Slowest relaxation of a stirred mixture of 3 species

N particles react by
2A ⇌ B + C, k = 1 forward, 9 back
2A ⇌ 2C, k = 1 forward, 9 back
A + B ⇌ B + C, k = 1 forward, 3 back
at rates k·nn′/N, or k·n(n − 1)/N for like reactants. Bound the master equation's least nonzero decay rate Δ, over all compositions, as N → ∞.

All bounds are rounded outwards (lower ones down, upper ones up). The percentage width comes from the printed bounds.

Write dp/dt = −Hp/N. Detailed balance holds at A:B:C = 3:1:1, so H is similar to a sum of positive terms hᵢⱼ, one for each pair of particles. Two particles: H = [[4,0,−9,−18], [0,1,−3,0], [−2,−1,12,0], [−2,0,0,18]] on AA,AB,BC,CC; and H = 0 on any other pair. So a pair term has norm at most 20.509.

Upper bounds. The fractions obey a′ = −4a² − ab + 21bc + 18c², b′ = a² − 9bc, c′ = 3a² + ab − 12bc − 18c². Near an equilibrium, linear observables are eigenfunctions up to an error of order 1/√N, so each nonzero eigenvalue x of the linearized dynamics is at least Δ. Among the species present, its matrix is minus the Jacobian. For absent species it is instead minus the rate matrix of one such particle in that background, which counts as lost when a reaction leaves two of them. For example, by composition A:B:C,
0:1:0 has [[1,0,−3], [0,0,0], [−1,0,12]], x(x² − 13x + 9) = 0, so Δ ≤ (13 − √133)/2 ≤ 0.73372.
3:1:1 has [[25,−18,−57], [−6,9,9], [−19,9,48]]/5, x(5x² − 82x + 117) = 0, so Δ ≤ (41 − 2√274)/5 ≤ 1.579.

Lower bounds. H² sums products of pair terms that coincide (≥ 0), share one particle (T) or are disjoint (R ≥ 0). If T + tR ≥ κH for n particles and some fixed t, averaging over the n-subsets of N particles gives T + tR(n − 3)/(N − 3) ≥ κH(N − 2)/(n − 2). For large N the left side is at most H², so Δ ≥ κ/(n − 2). For n = 3, κ is the least generalized eigenvalue away from the zero mode. On the class of connected states on which H acts:
AAA,AAB,AAC,ABB,ABC,ACC,BBC,BCC,CCC: H = [[12,0,0,0,−9,−18,0,0,0], [0,6,0,0,−3,0,−18,−18,0], [0,0,4,0,0,0,0,−18,−54], [0,0,0,2,0,0,−6,0,0], [−6,−2,0,0,13,0,0,−6,0], [−6,0,0,0,0,18,0,0,0], [0,−2,0,−2,0,0,24,0,0], [0,−2,−2,0,−1,0,0,42,0], [0,0,−2,0,0,0,0,0,54]], T = [[96,0,0,0,−81,−144,0,54,0], [0,36,36,18,0,0,−252,−450,0], [0,36,90,0,9,0,0,−540,−1944], [0,6,0,8,0,0,−78,0,0], [−54,0,6,0,66,72,36,−216,0], [−48,0,0,0,36,72,0,0,0], [0,−28,0,−26,6,0,294,0,0], [6,−50,−60,0,−36,0,0,1152,0], [0,0,−72,0,0,0,0,0,1944]], (κ − 36)(5κ⁷ − 206κ⁶ + 1530κ⁵ + 15737κ⁴ − 183611κ³ + 346263κ² + 61407κ − 95580) = 0, κ = −9.646
That proves nothing.

Lower bounds on Δ as n grows. Knabe's version uses only the n-particle gap ε and the pair term's norm, and the other columns are κ/(n − 2):
n | largest matrix | gap ε of H ≥ | Knabe (ε − 20.509)/(n − 2) | t = 0 | t = 1 | t = 100 | seconds
3 | 9 | 1.218 | none | fails (≈ −9.6) | fails (≈ −9.6) | fails (≈ −9.6) | 0.01
4 | 14 | 1.851 | none | fails (≈ −3.9) | fails (≈ −3.3) | fails (≈ −0.75) | 0.01
5 | 20 | 2.427 | none | fails (≈ −2.2) | fails (≈ −1.5) | 0.722 | 0.01
7 | 35 | 3.784 | none | fails (≈ −1.2) | fails (≈ −0.49) | 0.7301 | 0.02
10 | 65 | 6.013 | none | fails (≈ −0.63) | 0.142 | 0.7317 | 0.03
15 | 135 | 9.709 | none | fails (≈ −0.26) | 0.644 | 0.7326 | 0.07
25 | 350 | 17.05 | none | 0.0102 | 0.687 | 0.73309 | 0.8

So 0.73309 ≤ Δ ≤ 0.73372, a width of 0.086% of the upper bound. A worst state (uncertified) at n = 25, t = 100 has mean composition 4:96:<1%, against 0:100:0% for the best equilibrium above.